Random pinning in a harmonic three-leg ladder: the zero-point energy

Atoms of mass 1 (A) and 3 (B) on the infinite three-leg ladder (A sites on the middle leg, B sites on the outer two) have one displacement x each. An A site (1/3 of all) has 2 middle bonds and 2 rung bonds, and a B site has 2 outer bonds and 1 rung bond. A bond costs ½K(x_i − x_j)², with K = 1 (middle), 1 (outer) and 3 (rung), and each A site has a tether 2x². Independently, with probability 1/2, each tether has its stiffness multiplied by 9.
Bound the quantum ground-state energy per atom, e, with ħ = 1.

Bounds and ranges, including those in percent, are rounded outwards (lower ends down, upper ends up). Gaps and other percentages come from the printed bounds.

Let ξ = 1 or 9 be the factor on a tether's stiffness, so that ξ_k = ⟨ξᵏ⟩ = 5, 41, 365, 3281. With D the force-constant matrix in mass-weighted coordinates, e = ½ tr √D per atom. This is 0.972954 to 0.972955 if every ξ = 1, and 1.523328 to 1.523329 if every ξ = 9. It is jointly concave in the ξ's and, as a trace norm, jointly convex in their square roots. By Jensen's inequality, the uniform crystal with ξ = 5 gives e ≤ 1.2953, and that with ξ = 4 = ⟨√ξ⟩² gives e ≥ 1.2277. Raising one ξ lowers D^(−1/2), and with it the slope of e in any other, so e is also concave in the probability. Two pure domains thus give e ≥ 1/2 × 0.972954 + 1/2 × 1.523328 ≥ 1.2481.

At most μ₀ = 1 mode per atom can have ω > 0. The moments μ_k = tr Dᵏ per atom are sums over closed walks on the atoms. Staying has the weight (8 + 4ξ)/m on A and 5/m on B, and stepping along a bond −K/m. Using one tether j times brings a factor ξ_j:
μ₁ = 34/9 + (4/3)ξ₁ = 94/9
μ₂ = 28 + (64/3)ξ₁ + (16/3)ξ₂ = 1060/3
μ₃ = 20128/81 + 288ξ₁ + 128ξ₂ + (64/3)ξ₃ = 1192576/81
μ₄ = 563516/243 + 3552ξ₁ + (6656/3)ξ₂ + (64/3)ξ₁² + (2048/3)ξ₃ + (256/3)ξ₄ = 155697308/243

Now 2e sums ω over the modes, and μ_k sums ω²ᵏ. By Hölder's inequality, e ≤ ½√(μ₀μ₁) ≤ 1.6159 and e ≥ ½√(μ₁³/μ₂) ≥ 0.8978. Polynomials that are nonnegative for ω ≥ 0 and have no odd power beyond ω, summed over the modes, do better:
(ω − 1.5)²(ω − 6.5)²(ω² + 16ω + 73.75) = ω⁶ − 98.75ω⁴ + 3757.1875ω² − 9984ω + 7010.859375 ≥ 0, so 19968e ≤ 7010.859375μ₀ + 3757.1875μ₁ − 98.75μ₂ + μ₃, or e ≤ 1.3063.
ω(ω − 3)²(ω − 7)²(121ω³ + 2420ω² + 16741ω + 42000) = 121ω⁸ − 14477ω⁶ + 574183ω⁴ − 10257219ω² + 18522000ω ≥ 0, so 37044000e ≥ 10257219μ₁ − 574183μ₂ + 14477μ₃ − 121μ₄, or e ≥ 1.0763.

Such polynomials with n double roots need the moments up to μ_2n, and the best roots are Gauss nodes. The moments are exact, from an expansion in the fluctuations of ξ with the listed number of terms.
n | μ_2n/μ_(2n−1) | terms | e ≥ | e ≤ | gap/upper bound | seconds from n − 1 to n
2 | 43.5 | 28 | 1.096 | 1.304 | 16% | 0.003
3 | 44.2 | 64 | 1.184 | 1.255 | 5.7% | 0.003
4 | 44.3 | 134 | 1.2346 | 1.2521 | 1.4% | 0.003
5 | 44.4 | 264 | 1.2397 | 1.2501 | 0.83% | 0.004
6 | 44.4 | 499 | 1.2412 | 1.2493 | 0.65% | 0.005
8 | 44.5 | 1638 | 1.24748 | 1.24869 | 0.097% | 0.01
10 | 44.6 | 4991 | 1.24817 | 1.24858 | 0.033% | 0.06
12 | 44.7 | 14507 | 1.248465 | 1.248568 | 0.0082% | 0.2
14 | 44.7 | 40869 | 1.248538 | 1.248562 | 0.0019% | 0.4
16 | 44.8 | 112698 | 1.248551 | 1.248562 | 0.00088% | 1
In all, 1.248551 ≤ e ≤ 1.248562.

The random mixture lies 0.032% to 0.034% above two pure domains. At other probabilities, with n = 15:
probability | μ₁ | μ₂ | e ≥ | e ≤ | excess over domains
0.1 | 278/45 | 114.4 | 1.028123 | 1.028149 | 0.012% to 0.016%
0.25 | 70/9 | 204 | 1.110848 | 1.110869 | 0.026% to 0.029%
0.75 | 118/9 | 1508/3 | 1.386039 | 1.386046 | 0.021% to 0.023%
0.9 | 662/45 | 8884/15 | 1.468436 | 1.468439 | 0.009% to 0.011%